Heat-bath dynamics of the Lifson–Roig helix–coil model

Each residue of an infinite chain is coil (c) or helical (h). A configuration's weight has a factor 1/5 for each h that is next to a c. At rate 1 each site is redrawn given all the others. Bound the generator's gap Δ in equilibrium.

All bounds are rounded outwards (lower ones down, upper ones up). The percentage width comes from the printed bounds, as does the percentage after “at least”, which is rounded down.

Minus the generator is H = Σhᵢ, with projectors hᵢ = 1 − (conditional average over site i). In each context, with a dot for that site, the odds of c:h are
5:1 in cc·cc cc·ch cc·hc ch·cc ch·ch hc·cc hc·ch hc·hc
1:1 in cc·hh ch·hc hc·hh hh·cc hh·ch
1:5 in ch·hh hh·hc
1:25 in hh·hh

Path coupling gives Δ ≥ κ if a one-site difference between two copies always heals faster, by κ, than it spreads. It spreads to a neighbour at the difference of that neighbour's two flip rates. The worst contexts, one for each net rate:
context | healing rate | spreading rates at offsets −2,−1,1,2 | net
ccch·hhhc | 1 | 1/3, 1/3, 6/13, 1/3 | −6/13
cchh·hhhh | 1 | 1/3, 2/3, 6/13, 5/39 | −23/39
ccch·hhcc | 1 | 1/3, 1/3, 2/3, 1/3 | −2/3
cchh·hhhc | 1 | 1/3, 2/3, 6/13, 1/3 | −31/39
cchh·hhcc | 1 | 1/3, 2/3, 2/3, 1/3 | −1
So it fails.

H² is H plus anticommutators, and only nearby ones can be negative. They obey {hᵢ,hⱼ} ≥ −c(hᵢ + hⱼ), with c the largest canonical correlation below 1 between the two sites, given the rest. The leading cases at each distance, one for each nonzero value:
context | joint weights | c²
cc··hc | [[5,1], [1,1]] | 4²/(6·2·6·2) = 1/9
ch··hc | [[5,1], [1,5]] | 24²/(6·6·6·6) = 4/9
ch··hh | [[5,5], [1,25]] | 120²/(10·26·6·30) = 4/13
hh··hh | [[1,1], [1,25]] | 24²/(2·26·2·26) = 36/169
cc·h·cc | [[5,1], [1,1]] | 4²/(6·2·6·2) = 1/9
cc·h·hh | [[5,25], [1,25]] | 100²/(30·26·6·50) = 5/117
hh·h·hh | [[1,5], [5,125]] | 100²/(6·130·6·130) = 25/1521
So c ≤ 2/3 and 1/3 at distances 1 and 2: H² ≥ (1 − 2Σc)H has coefficient −1 and fails.

The transfer matrix on cc, ch, hc, hh is [[5,5,0,0], [0,0,1,1], [5,5,0,0], [0,0,1,5]]/5. From x(25x³ − 50x² + 20x + 4) = 0 its top eigenvalue is 1.273, with left vector (1, 1, 0.2725, 0.7339) and right (1, 0.2725, 1, 0.7339). Unrounded, these give P(ccc) = 0.3771, P(cch) = 0.1028, P(chc) = 0.0754, P(chh) = 0.0554, P(hcc) = 0.1028, P(hch) = 0.0280, P(hhc) = 0.0554, P(hhh) = 0.2031.

Upper bounds. A test function Σₓe^(ikx)uₓ gives Δ ≤ f/S, its Dirichlet form over its variance, per site. Below, [w] is 1 where the string w occurs and 0 elsewhere. For u = [hh] at k = 0, f sums probability × rate × |change|² over one direction of each move that contributes: c(h→c)hc 0.0119 × 5/6 × 1; c(h→c)hh 0.0435 × 1/2 × 1; ch(h→c)c 0.0119 × 5/6 × 1; ch(h→c)hc 0.00932 × 1/2 × 4; ch(h→c)hh 0.0342 × 1/6 × 4; hh(h→c)c 0.0435 × 1/2 × 1; hh(h→c)hc 0.0342 × 1/6 × 4; hh(h→c)hh 0.125 × 1/26 × 4. S is the Fourier sum of the covariances at all distances, and both come from unrounded values. The best few distinct bounds from each length of string, with k the best multiple of π/2 or π/3 for each u:
u | mean | covariance at distance 0, 1, … | k | S | f | Δ ≤
[c] | 0.611 | 0.238, 0.107, 0.0796 | 0 | 0.953 | 0.147 | 0.155
[cc] | 0.480 | 0.250, 0.147, 0.0660 | 0 | 0.985 | 0.315 | 0.320
[hh] | 0.258 | 0.192, 0.136, 0.0928 | 0 | 1.05 | 0.147 | 0.140
[ccc] | 0.377 | 0.235, 0.154, 0.0907 | 0 | 0.9973 | 0.4866 | 0.488
[hhh] | 0.203 | 0.162, 0.118, 0.0842 | 0 | 0.931 | 0.137 | 0.148
[hhhh] | 0.160 | 0.134, 0.100, 0.0731, 0.0520 | 0 | 0.8092 | 0.1356 | 0.168
Optimizing u on 3, 4, 5, 7, 9 sites (4, 8, 16, 64, 256 parameters, 0.4 s) gives Δ ≤ 0.120, 0.118, 0.117, 0.117, 0.117 at k = 0.

Lower bounds. Let εₘ be the least nonzero level of m consecutive terms with the worst fixed boundary. Terms more than 2 apart commute, so their products are ≥ 0, and ‖h‖ ≤ 1. Squaring the block and adding its translates, as Knabe did, then gives Δ ≥ (mεₘ − 2²)/(m − 2), which no length below makes positive. A semidefinite program also finds a γ for which H² − γH splits into positive m-term pieces and positive distant products, so Δ ≥ γ.
m | largest matrix | εₘ ≥ | that boundary | unknowns in the program | γ | seconds
3 | 8 | 0.2704 | ch…hc | 96 | 0.0805 | 0.05
4 | 16 | 0.2179 | ch…hc | 448 | 0.0928 | 0.1
5 | 32 | 0.1913 | ch…hc | 1920 | 0.0996 | 2
6 | 64 | 0.1738 | ch…hc | 7936 | 0.104 | 57
7 | 128 | 0.1621 | ch…hc | – | not run | 0.1
8 | 256 | 0.1529 | ch…hh | – | not run | 0.5

So 0.104 ≤ Δ ≤ 0.117, a width of 11% of the upper bound. The level ε₈ exceeds Δ by at least 30%.